Confining the equilibrium size of ³B₂u in two electrons on four charges 3/4 (60° rhombus)

Two electrons move in the continuum around fixed point charges: X(1), X(2), X(3) and X(4) go round a rhombus of side R, whose angle at X(1) is 60°. In atomic units Ĥ = h₁ + h₂ + 1/r₁₂ + C/R, with h = −∇²/2 − (3/4)/r_X(1) − (3/4)/r_X(2) − (3/4)/r_X(3) − (3/4)/r_X(4). Here C/R is the centres' exact repulsion, so C is 5·(9/16)/1 + (9/16)/1.732 ≈ 3.137. The point group is D2h, with X(1) at (0.87, 0, 0)R, X(2) at (0, 0.50, 0)R, X(3) at (−0.87, 0, 0)R and X(4) at (0, −0.50, 0)R. E(R) is the lowest level in ³B₂u (transforming like y). Where is its minimum, with the shape held fixed?

Bounds are rounded outwards (lower ones down, upper ones up), C is rounded down in the bound for small R, and each chord's constant term comes from its rounded slope. Gaps and percentages come from the printed numbers, and the gaps are rounded up.

At each size, h is replaced by certified lower bounds on its levels, and 1/r₁₂ by the smaller (Q r₁₂ Q)⁻¹ on a set Q of orbital pairs. That is Bazley's lower bound on E, and it also gives a ρ below the next level. A normalized ψ of K correlated Gaussians gives the upper bound λ, with residual r = (Ĥ − λ)ψ. For a shift c that makes Ĥ + c positive, (Ĥ − E)(Ĥ − ρ)/(Ĥ + c) ≥ 0. This weighted form of Temple's inequality puts E within the gap μ(ρ + c)/(ρ − λ) of λ, for a certified μ ≥ ⟨r|(Ĥ + c)⁻¹|r⟩, rounded up far enough to cover the rounding of λ. An uncertified scan with a small basis locates the well and guides the choice of sizes. At R = 3.9, where ρ = −0.405 and c = 1.986:

K | λ | weighted gap
8 | −0.6495 | 0.00717·1.581/0.2445 ≤ 0.0464
16 | −0.65219 | 0.00150·1.581/0.24719 ≤ 0.00960
32 | −0.65276 | 0.000235·1.581/0.24776 ≤ 0.00150
64 | −0.652846 | 2.79×10⁻⁵·1.581/0.247846 ≤ 0.000178
128 | −0.6528556 | 3.71×10⁻⁶·1.581/0.2478556 ≤ 0.0000237
256 | −0.65285676 | 5.42×10⁻⁷·1.581/0.24785676 ≤ 0.00000346

The well's lowest upper bound is U = −0.65285676, at R = 3.9. Other sizes, each with its own c, can do with fewer Gaussians where they lie well above that:

R | Bazley | ρ | K | λ | weighted gap | best lower bound L | seconds
1.2 | −0.0411 | 0.298 | 8 | −0.030 | 0.0124·3.784/0.328 ≤ 0.144 | −0.0411 | 22
2.5 | −0.6031 | −0.286 | 16 | −0.5980 | 0.00192·1.95/0.3120 ≤ 0.0120 | −0.6031 | 21
3.4 | −0.6534 | −0.347 | 64 | −0.648652 | 3.28×10⁻⁵·1.681/0.301652 ≤ 0.000183 | −0.648835 | 30
3.73 | −0.6570 | −0.380 | 128 | −0.6524034 | 4.26×10⁻⁶·1.629/0.2724034 ≤ 0.0000255 | −0.6524289 | 59
3.85 | −0.6584 | −0.400 | 256 | −0.65280712 | 4.75×10⁻⁷·1.596/0.25280712 ≤ 0.00000300 | −0.65281012 | 170
3.887 | −0.6559 | −0.401 | 256 | −0.65285004 | 5.26×10⁻⁷·1.582/0.25185004 ≤ 0.00000331 | −0.65285335 | 170
3.9 | −0.6565 | −0.405 | 256 | −0.65285676 | 5.42×10⁻⁷·1.581/0.24785676 ≤ 0.00000346 | −0.65286022 | 170
3.94 | −0.6565 | −0.409 | 256 | −0.65285136 | 5.66×10⁻⁷·1.585/0.24385136 ≤ 0.00000368 | −0.65285504 | 160
3.97 | −0.6570 | −0.413 | 256 | −0.65282247 | 5.80×10⁻⁷·1.587/0.23982247 ≤ 0.00000384 | −0.65282631 | 160
4.07 | −0.6559 | −0.425 | 128 | −0.6525834 | 4.02×10⁻⁶·1.555/0.2275834 ≤ 0.0000275 | −0.6526109 | 58
4.35 | −0.6542 | −0.454 | 64 | −0.650958 | 2.71×10⁻⁵·1.535/0.196958 ≤ 0.000212 | −0.651170 | 33
5.1 | −0.6452 | −0.505 | 64 | −0.642717 | 2.32×10⁻⁵·1.51/0.137717 ≤ 0.000255 | −0.642972 | 26
7 | −0.6217 | −0.558 | 8 | −0.6174 | 0.00373·1.564/0.0594 ≤ 0.0983 | −0.6217 | 19
11 | −0.5989 | −0.570 | 8 | −0.5956 | 0.000443·1.715/0.0256 ≤ 0.0297 | −0.5989 | 49
19 | −0.5824 | −0.567 | 8 | −0.58147 | 0.000374·1.838/0.01447 ≤ 0.04751 | −0.5824 | 27
33 | −0.5737 | −0.565 | 8 | −0.57334 | 0.000372·1.91/0.00834 ≤ 0.08520 | −0.5737 | 28
58 | −0.5689 | −0.564 | 8 | −0.56860 | 0.000372·1.952/0.00460 ≤ 0.15786 | −0.5689 | 23

Scaling lengths by R turns R²Ĥ into a kinetic energy plus R times a fixed potential, so R²E is concave and lies above its chords. Between sizes a and b, R²(E − U) is therefore at least its own chord less |U|(R − a)(b − R). Give each size with L > U the reach w = R√((L − U)/|U|), rounded down. By Cauchy–Schwarz, E stays above U between two sizes whose reaches add up to more than the step between them:

R | L − U | w | w + next w, against the step
1.2 | 0.61175676 | 1.16 | 1.85 > 1.3
2.5 | 0.04975676 | 0.69 | 0.956 > 0.9
3.4 | 0.00402176 | 0.266 | 0.3614 > 0.33
3.73 | 0.00042786 | 0.0954 | 0.1279 > 0.12
3.85 | 0.00004664 | 0.0325 | 0.04138 > 0.037
3.887 | 0.00000341 | 0.00888 | —
3.9 | −0.00000346 | no reach | —
3.94 | 0.00000172 | 0.00639 | 0.03349 > 0.03
3.97 | 0.00003045 | 0.0271 | 0.106 > 0.1
4.07 | 0.00024586 | 0.0789 | 0.2999 > 0.28
4.35 | 0.00168676 | 0.221 | 0.848 > 0.75
5.1 | 0.00988476 | 0.627 | 2.147 > 1.9
7 | 0.03115676 | 1.52 | 4.68 > 4
11 | 0.05395676 | 3.16 | 9.4 > 8
19 | 0.07045676 | 6.24 | 17.64 > 14
33 | 0.07915676 | 11.4 | 32.1 > 25
58 | 0.08395676 | 20.7 | —

For small R, uniting the centres and dropping the electrons' repulsion (1s 2s, charge 3) gives E ≥ −5.625 + 3.1372/R, which is at least −0.40 up to R = 0.6. Its reach there is 0.373, and 1.533 > 0.6 joins it to R = 1.2. For large R, the lowest level of h is above −0.3202 at R = 58 and never falls on stretching (Lieb and Simon), so from there on E ≥ −0.6404 > U. Over all R, then, E is lowest between R = 3.887 and 3.94 (±0.68%). The chords there, rounded down to R²E ≥ 9.92804311 − 5.09180694R and 10.02400995 − 5.11641382R, keep E above −0.6528603 and −0.6528748, so that minimum is in [−0.6528748, −0.65285676]. The minimum is between 0.09035676 and 0.0903748 below separated centres with one 1s electron on a charge 3/4 and one 1s electron on another charge 3/4 (−9/32 − 9/32 = −0.5625), a depth known to ±0.010%. Other ways of breaking up, or of changing shape, may lie lower. Bazley's bounds alone first exceed U at R = 2.5 and 5.1, going outwards.